Order of two Bloch levels at Γ in a simple cubic lattice with space group Pa3̄

A particle in the infinite continuum has H = −∇² + V, with

V = −2 C₁
C₁ = cos 2x sin 2y sin z + cyclic

Lengths are in units of a/2π and energies of (2πħ/a)²/2m, for a cube of side a. Reciprocal vectors G = (h, j, l) have integer entries, and |G|² = h² + j² + l².

At Bloch vector k = (0, 0, 0), sector A is even under (x, y, z) → (−x + π, y + π, z), and odd under (x + π, y, −z + π) and (−x, −y, −z). Sector B is even under (x + π, y, −z + π), and odd under (−x + π, y + π, z) and (x, −y + π, z + π). Bound their lowest levels, E_A and E_B, and Δ = E_B − E_A. “+ cyclic” adds the two images, under x → y → z → x, of all the terms before it in its sum.

Bounds are rounded outwards (lower ones down, upper ones up), and each term in a sum's upper bound is rounded up. Percentages, and bounds on Δ for this V, come from the printed numbers.

Term by term V ≥ −(2×3) = −6, and subdividing the cell proves V ≥ v = −2.79.

Sector A has symmetrized waves of kinetic energy 1, 2, 3, …, of which seven are needed.

function | kinetic energy t | mean square
f₁ = sin x | 1 | 1/2
f₂ = sin x sin 2y sin z | 6 | 1/8
f₃ = cos x sin y cos 2z | 6 | 1/8
f₄ = cos 2y sin 2z | 8 | 1/4
f₅ = cos 2x cos 2y sin 2z | 12 | 1/8
f₆ = sin 3x sin 2y sin z | 14 | 1/8
f₇ = cos 3x sin y cos 2z | 14 | 1/8

C₁f₁ = −(1/2) f₂ + (1/2) f₃ + (1/2) f₄ − (1/2) f₅ + (1/2) f₆ − (1/2) f₇
Vf₁ = f₂ − f₃ − f₄ + f₅ − f₆ + f₇

So f₁ has energy θ = 1, and squared couplings (after normalization) w₂ = 1²/4 = 0.25, w₃ = 1²/4 = 0.25, w₄ = 1²/2 = 0.5, w₅ = 1²/4 = 0.25, w₆ = 1²/4 = 0.25 and w₇ = 1²/4 = 0.25. Orthogonal to f₁, H ≥ t + v ≥ 2 − 2.79 = −0.79. By the Schur complement, any E below −0.79 with Σ w/(t + v − E) ≤ θ − E is a lower bound. At E = −0.8 the sum is 0.5/4.01 + 0.5/6.01 + 0.25/10.01 + 0.5/12.01 ≤ 0.125 + 0.084 + 0.025 + 0.042 = 0.276, and θ − E = 1.8, so E_A ≥ −0.8. Temple's inequality gives nothing from f₁, since −0.79, the bound on the sector's second level, doesn't exceed θ. V averages 0 in f₄, so f₁ + u f₄ has energy (1 − u + 4 u²)/(1 + 0.5 u²), and u = 0.14 gives E_A ≤ 0.93.

Sector B starts at t = 1, 2, 2, …, of which six are needed.

function | t | mean square
g₁ = cos y | 1 | 1/2
g₂ = cos 2x sin y sin z | 6 | 1/8
g₃ = sin x cos y sin 2z | 6 | 1/8
g₄ = sin 2x sin 2y cos 2z | 12 | 1/8
g₅ = cos 2x sin 3y sin z | 14 | 1/8
g₆ = sin x cos 3y sin 2z | 14 | 1/8

C₁g₁ = (1/2) g₂ + (1/2) g₃ + (1/2) g₄ + (1/2) g₅ + (1/2) g₆
Vg₁ = −g₂ − g₃ − g₄ − g₅ − g₆

Here θ = 1, and w₂ = 1²/4 = 0.25, w₃ = 1²/4 = 0.25, w₄ = 1²/4 = 0.25, w₅ = 1²/4 = 0.25 and w₆ = 1²/4 = 0.25. E must stay below 2 − 2.79 = −0.79. At E = −0.8 the sum is 0.5/4.01 + 0.25/10.01 + 0.5/12.01 ≤ 0.125 + 0.025 + 0.042 = 0.192, and θ − E = 1.8, so E_B ≥ −0.8. Temple fails, as −0.79 ≤ θ. V averages 0 in g₂, so g₁ + u g₂ has energy (1 − 0.5 u + 1.5 u²)/(1 + 0.25 u²), and u = 0.2 gives E_B ≤ 0.96.

So far −1.73 ≤ Δ ≤ 1.76, which leaves the order open. Now let P project on a sector's n functions of least kinetic energy, listed above or not. Ritz's upper bound ignores the rest. Schur's lower bound keeps the couplings to them, but lowers V to −2.79 among them. Aronszajn's lowers W = V + 2.79 ≥ 0 to WP(PWP)⁻¹PW, and also bounds the second level, which Temple's inequality needs.

sector | n | Ritz (upper) | Schur | Aronszajn | Temple | (upper − best lower)/splitting | time
A | 1 | 1.00 | −0.80 | −0.80 | no bound | 2638% | 4 ms
A | 3 | 1.00 | 0.62 | 0.66 | −7.34 | 498% | 5 ms
A | 7 | 1.00 | 0.61 | 0.66 | −1.60 | 498% | 6 ms
A | 16 | 0.833 | 0.754 | 0.758 | −0.063 | 110% | 8 ms
A | 38 | 0.7733 | 0.7713 | 0.7714 | 0.7303 | 2.8% | 13 ms
A | 86 | 0.77175 | 0.77157 | 0.77157 | 0.76576 | 0.26% | 32 ms
A | 193 | 0.77158735 | 0.77158650 | 0.77158650 | 0.77153819 | 0.0012% | 0.1 s
B | 1 | 1.00 | −0.80 | −0.80 | no bound | 2638% | 5 ms
B | 3 | 1.00 | 0.06 | 0.16 | no bound | 1231% | 5 ms
B | 7 | 1.00 | 0.71 | 0.74 | −1.21 | 381% | 6 ms
B | 19 | 0.902 | 0.822 | 0.825 | −0.229 | 113% | 8 ms
B | 43 | 0.8408 | 0.8396 | 0.8397 | 0.8122 | 1.6% | 14 ms
B | 100 | 0.839885 | 0.839809 | 0.839809 | 0.836311 | 0.11% | 40 ms
B | 224 | 0.83981466 | 0.83981453 | 0.83981453 | 0.83980532 | 0.00019% | 0.2 s

Hence 0.06822718 ≤ Δ ≤ 0.06822816, and A is lower. Among all the levels at this k (uncertified), E_A is shared by bands 2 to 4 and E_B is shared by bands 5 to 7.

First-order perturbation theory gives Δ = 0, missing the splitting. Second order gives 1 − 0.5/5 − 0.5/7 − 0.25/11 − 0.5/13 ≈ 0.76738 for A, which is provably too low, by about 6.2% of |Δ|. For B it gives 1 − 0.5/5 − 0.25/11 − 0.5/13 ≈ 0.83881, which is provably too low, by about 1.5% of |Δ|.

With λV in place of V, the two unrounded second-order sums predict Δ ≈ 0.07143 λ².

λ | predicted | certified Δ
−1 | 0.0714 | [0.0682, 0.0683]
0.25 | 0.00446 | [0.00445, 0.00446]
0.5 | 0.0179 | [0.0176, 0.0177]
1 | 0.0714 | [0.0682, 0.0683]
2 | 0.286 | [0.238, 0.239]
4 | 1.14 | [0.207, 0.209]